Two electrons on a 4-sphere, between two solvable couplings

Two electrons on the surface of a 4-sphere in ℝ⁵ have H = −½(∇₁² + ∇₂²) + V, with V = 6/r along the chord r, for unit radius. For a radius of 6 bohr the energy is E/36 hartree. E is the lowest level of symmetry ³Pᵉ, whose states are functions of r times x₁y₂ − x₂y₁.

Bounds are rounded outwards (lower ones down, upper ones up), and λ's fraction of the way between the solvable couplings is rounded down. Relative errors come from the printed numbers.

Write the state as f(r) times the free state with orbital momenta 1 and 1. On f, H = 4 + K + V, and means ⟨…⟩ have the weight r⁵(4 − r²)² on [0, 2]. Here Krᵏ = ¼k(k + 10) rᵏ − k(k + 4) rᵏ⁻². With V = λ/r and ε = E − 4, f = Σcₖrᵏ needs k(k + 4)cₖ = λcₖ₋₁ + [¼(k − 2)(k + 8) − ε]cₖ₋₂, with c₀ = 1.

To end at degree 1 the series needs ε = 11/4, and then c₁ = (1/5)λ and c₂ = −11/48 + (1/60)λ². The largest zero of c₂, λ² = 55/4, λ ≈ 3.70810, gives the nodeless ground state f ≈ 1 + 0.7416r.

To end at degree 2 the series needs ε = 6, and then c₁ = (1/5)λ, c₂ = −1/2 + (1/60)λ² and c₃ = −(23/420)λ + (1/1260)λ³. The largest zero of c₃, λ² = 69, λ ≈ 8.30662, gives likewise f ≈ 1 + 1.661r + 0.6500r².

ε(λ) is concave, being a minimum of linear functions, and λ = 6 lies at least 0.49839 of the way from 3.70810 to 8.30662, so ε ≥ 11/4 + 0.49839 × 13/4 ≥ 4.369. The two exact states, used as trial states, give the tangents 11/4 + 2.2919 × 0.72377 ≤ 4.409 and 6 − 2.30662 × 0.69186 ≤ 4.405, whose slopes are their means of 1/r.

At λ = 6 itself, take ε = 4.05, the best from a scan, and stop at degree 2, working with exact coefficients and rounding only for display:
f ≈ 1 + 1.2r + 0.2625r²
(K + V − 4.05)f ≈ 0.01500r + 0.5119r².
Both are positive, so Barta gives ε ≥ 4.05.
With 7.2 and degree 1:
f ≈ 1 + 1.2r
(K + V − 7.2)f ≈ −5.340r.
Their signs differ everywhere, so the mean energy is lower and ε ≤ 7.2.

⟨Krᵏ⟩ = 0 and ⟨r⟩ = 320/231 give ⟨r²⟩ = 2, ⟨r³⟩ = 1280/429 and ⟨r⁴⟩ = 32/7. So Barta's unrounded f has ⟨f²⟩ ≈ 10.449, mean 4.05 + 0.338704 and variance 0.00433. The series ends at degree 3 with one change of sign at λ ≈ 4.478, where the second level is therefore at least 39/4, and it rises with λ, so Temple subtracts 0.00433/(39/4 − 4.388704).

Against the estimate ε ≈ 4.38805237 from 14 powers:
method | ε | relative error
chord | ≥ 4.369 | 0.43%
series of degree 2 | ≥ 4.05 | 7.7%
Temple | ≥ 4.38789 | 0.0037%
better tangent | ≤ 4.405 | 0.39%
series of degree 1 | ≤ 7.2 | 64%
mean of Barta's f | ≤ 4.38871 | 0.015%
Hence 8.38789 ≤ E ≤ 8.38871.